Ground state of 21 particles with the Yukawa repulsion exp(−r)/r on a ring torus

21 identical classical particles lie on the torus (ρ − 1.25)² + z² = 1 (ρ is the distance from the z axis). Each of the 210 pairs adds v = exp(−r)/r, with r the straight-line distance. Enclose the lowest energy E₀ over all configurations.

Bounds are rounded outwards (lower ones down, upper ones up). Gaps come from the printed bounds.

The tangent in r² at r = 3.26 gives v ≥ 0.036857 − 0.0023601r² (rounded outwards). All points lie in a ball of squared radius 5.0625, so Σ_pairs r² ≤ 2232.5625, and E₀ ≥ 2.47. A regular 21-gon at ρ = 2.25 has the distances 0.671, 1.326, 1.952, 2.535, 3.061, 3.518, 3.897, 4.189, 4.387, 4.487. Unrounded, they give v = 0.762, 0.200, 0.0727, 0.0313, 0.0153, 0.00843, 0.00521, 0.00362, 0.00283, 0.00251, so E₀ ≤ 23.2.

The best of 600 numerical descents (point group Cs), with its particles grouped by place on the meridian, and with distances and energies from the unrounded positions:
particles | ρ | z | azimuths φ (°) | nearest r | Σv within
4 | 1.16 to 1.49 | 0.97 to 1 | 35 112 215 319 | 1.37 to 1.47 | 0.3754
2 | 1.872 | 0.783 | 169 261 | 1.325 | 0.0246
10 | 2.13 to 2.25 | −0.48 to 0.42 | 0 35 70 102 138 178 215 252 292 328 | 1.33 to 1.44 | 1.9948
5 | 1.31 to 1.57 | −1 to −0.95 | 4 66 135 215 295 | 1.39 to 1.45 | 0.6848
Pairs between rows add 0.6584 (1 with 2), 2.1612 (1 with 3), 0.6173 (1 with 4), 1.1302 (2 with 3), 0.2751 (2 with 4), 2.9571 (3 with 4). The total, verified and rounded up, gives E₀ ≤ 10.879.

Let K(x, x′) = Σ_m K_m(s, s′) cos m(φ − φ′), s being the place on the meridian. If each K_m is a positive semidefinite form in a few functions of s, then Σ_ij K, with i = j included, is a sum of squares. Subtracting it and sharing the one-body terms among the pairs gives E₀ ≥ 210 min [v − 2K(x, x′) + W(x) + W(x′)] with W = −K(x, x)/20. With functions adapted to the trial configuration above, a semidefinite program picks K at sampled positions, and the minimum is then bounded rigorously on small cells that cover all positions. Its dual, the relaxed optimum, is a pair distribution that no configuration need have. The table gives its (uncertified) particle count and mean z in zones cut midway between the rows above, omitting zones with under 0.01 and merging neighbours whose means nearly coincide. Gaps are relative to 21a|v′(a)| = 9.11, with a = 1.38 the median nearest distance.
functions for m = 0, 1, … | relaxed optimum | lower bound | gap | seconds
4 2 1 1 | 6.47 at 0.89, 7.43 at 0.07, 7.1 at −0.89 | 7.52 | 37% | 5.7
6 3 3 2 1 | 2.13 at 0.99, 1.92 at 0.72, 14.33 at −0.07, 2.62 at −0.97 | 9.43 | 16% | 6.2
8 5 5 4 3 2 1 1 | 3.84 at 0.96, 1.74 at 0.77, 10.64 at −0.05, 4.78 at −0.94 | 10.699 | 2.0% | 6.6
12 9 7 6 5 5 4 3 2 1 1 | 4.97 at 0.98, 0.55 at 0.8, 10.1 at −0.01, 5.38 at −0.97 | 10.822 | 0.63% | 10
13 12 11 10 9 7 7 6 5 4 3 3 2 1 1 | 5.08 at 0.98, 0.35 at 0.78, 10.27 at −0.01, 5.3 at −0.97 | 10.825 | 0.59% | 20

Of the best kernel's gap of 0.054 (with shares from unrounded values), 39% is the trial's Σ_ij K, led by m = 2 (7%), m = 7 (5%), m = 1 (5%) and m = 3 (5%). Passing from sampled positions to whole cells loses 26%, and the rest is pairs above the minimum.

In all, 10.825 ≤ E₀ ≤ 10.879, a gap of 0.59% against the tangent's 92%.